Local energies of the spin-(½, 1) XXZ bond-alternating chain with single-ion anisotropy and a field along z

Each cell n ∈ ℤ has spins aₙ and bₙ of lengths ½ and 1 (ħ = 1), and

H = Σₙ [aˣₙbˣₙ + aʸₙbʸₙ − 0.5 (aᶻₙbᶻₙ + aᶻₙ + bᶻₙ) + 0.5 (bˣₙaˣₙ₊₁ + bʸₙaʸₙ₊₁) − 0.25 bᶻₙaᶻₙ₊₁ + 0.25 (bᶻₙ)²].

Bound the ground-state energy per cell, e, by Barta's inequality with Jastrow functions.

Bounds are rounded outwards (lower ones down, upper ones and ⟨H⟩ up). Gaps come from the printed bounds.

Turning every aₙ by π about z leaves no positive off-diagonal element. The ground state is then nonnegative, so for any ψ > 0, e is an average of the local energy Hψ/ψ per cell over configurations, and at least its minimum. For spins of length s and z component m, put ψ = φ Π √binomial(2s, s + m). A step from m to m ± 1 then contributes s ∓ m in place of a square root. A pattern lists the sites in the order a₁, b₁, a₂, … and repeats. In patterns, +, 0 and − are m = 1, 0 and −1.

For φ = 1 the local energy is −0.875 on ↑+, −1 on ↑0, −0.625 on ↑−, −1.125 on ↓+ and −0.9375 on ↑+↑0, and a search of all patterns finds nothing lower than −1.125.

For φ = Πₙ u^(2 aᶻₙbᶻₙ) v^((bᶻₙ)²) w^(2 bᶻₙaᶻₙ₊₁), lowering aᶻₙ and raising bᶻₙ multiplies φ by u^(−2bᶻₙ − 1) v^(2bᶻₙ + 1) w^(−2bᶻₙ₋₁ + 2aᶻₙ₊₁); lowering bᶻₙ and raising aᶻₙ₊₁, by u^(−2aᶻₙ + 2bᶻₙ₊₁) v^(−2bᶻₙ + 1) w^(2bᶻₙ − 1) (with the values before the move).

pattern | local energy | at u = 9/10, v = 23/24, w = 20/21
↑+ | −0.875 | −0.8750
↑0 | −0.25 − 0.5u⁻¹vw − 0.25uvw⁻¹ | −0.9835
↑− | 0.875 − uv⁻¹w³ − 0.5u³v⁻¹w | −0.2985
↓+ | 0.375 − uv⁻¹w³ − 0.5u³v⁻¹w | −0.7985
↑+↑0 | −0.5625 − 0.375u⁻¹vw⁻¹ | −0.9818
↑0↓+ | −0.0625 − 0.25u⁻¹vw⁻³ − 0.5uv⁻¹w⁻¹ − 0.125uvw⁻¹ | −0.9769
↑+↓+↑0 | −0.25 − 0.25u⁻¹vw⁻¹ − 0.5uv⁻¹w | −0.9767

Each piece of the local energy depends on at most four consecutive spins, so a configuration is a path through overlapping words, and the lowest is a cycle. The table shows a few, including the lowest from a search of them all, the pattern ↑0, so e ≥ −0.9835.

A matrix-product state of bond dimension 32 gives e ≤ −0.9324. Each row below optimizes one factor for every product of z components of its type, but for the conserved total, whose factor affects only ⟨H⟩ and is tuned for that. Distances count places in the order above. The factors printed above were simplified, so a row of the same type can do better. A gap is the distance to −0.9324 as a fraction of that bound's depth below the infinite-temperature energy of 1/6.

products | factors | e ≥ | gap | some lowest patterns | ⟨H⟩ in ψ | time without ⟨H⟩
one site | 2 | −1.044 | 10% | ↑0, ↓+ | −0.905 | 0.01 s
pairs, distance ≤ 1 | 4 | −0.979 | 4.2% | ↑0, ↑+↑0, ↑0↓+ | −0.912 | 0.03 s
pairs, distance ≤ 2 | 6 | −0.960 | 2.5% | ↑+↑0, ↑+↓+, ↑+↑0↑0 | −0.915 | 0.02 s
pairs, distance ≤ 3 | 8 | −0.946 | 1.2% | ↑+↑+↓0, ↑+↑+↓−, ↑+↑0↑0 | −0.9231 | 0.05 s
pairs, distance ≤ 4 | 10 | −0.946 | 1.2% | ↑+↑+↓0, ↑+↑+↓−, ↑+↑0↑0 | −0.9230 | 0.2 s
degree ≤ 4, distance ≤ 1 | 6 | −0.979 | 4.2% | ↑+↑0, ↑0↓+, ↑+↑0↑0 | −0.912 | 0.02 s
degree ≤ 4, distance ≤ 2 | 16 | −0.960 | 2.5% | ↑+↑0, ↑+↓+, ↑+↑0↑0 | −0.913 | 0.04 s

So local energies and that state give −0.946 ≤ e ≤ −0.9324. The lower bound comes from the optimized factors of the row “pairs, distance ≤ 4”, by a separate certificate that is not printed. For comparison, locally translation-invariant density matrices on seven spins give e ≥ −0.9405 (1 s), a gap of 0.0081, which is 1.7 times narrower than the 0.0136 of local energies. Altogether, with those density matrices, −0.9405 ≤ e ≤ −0.9324.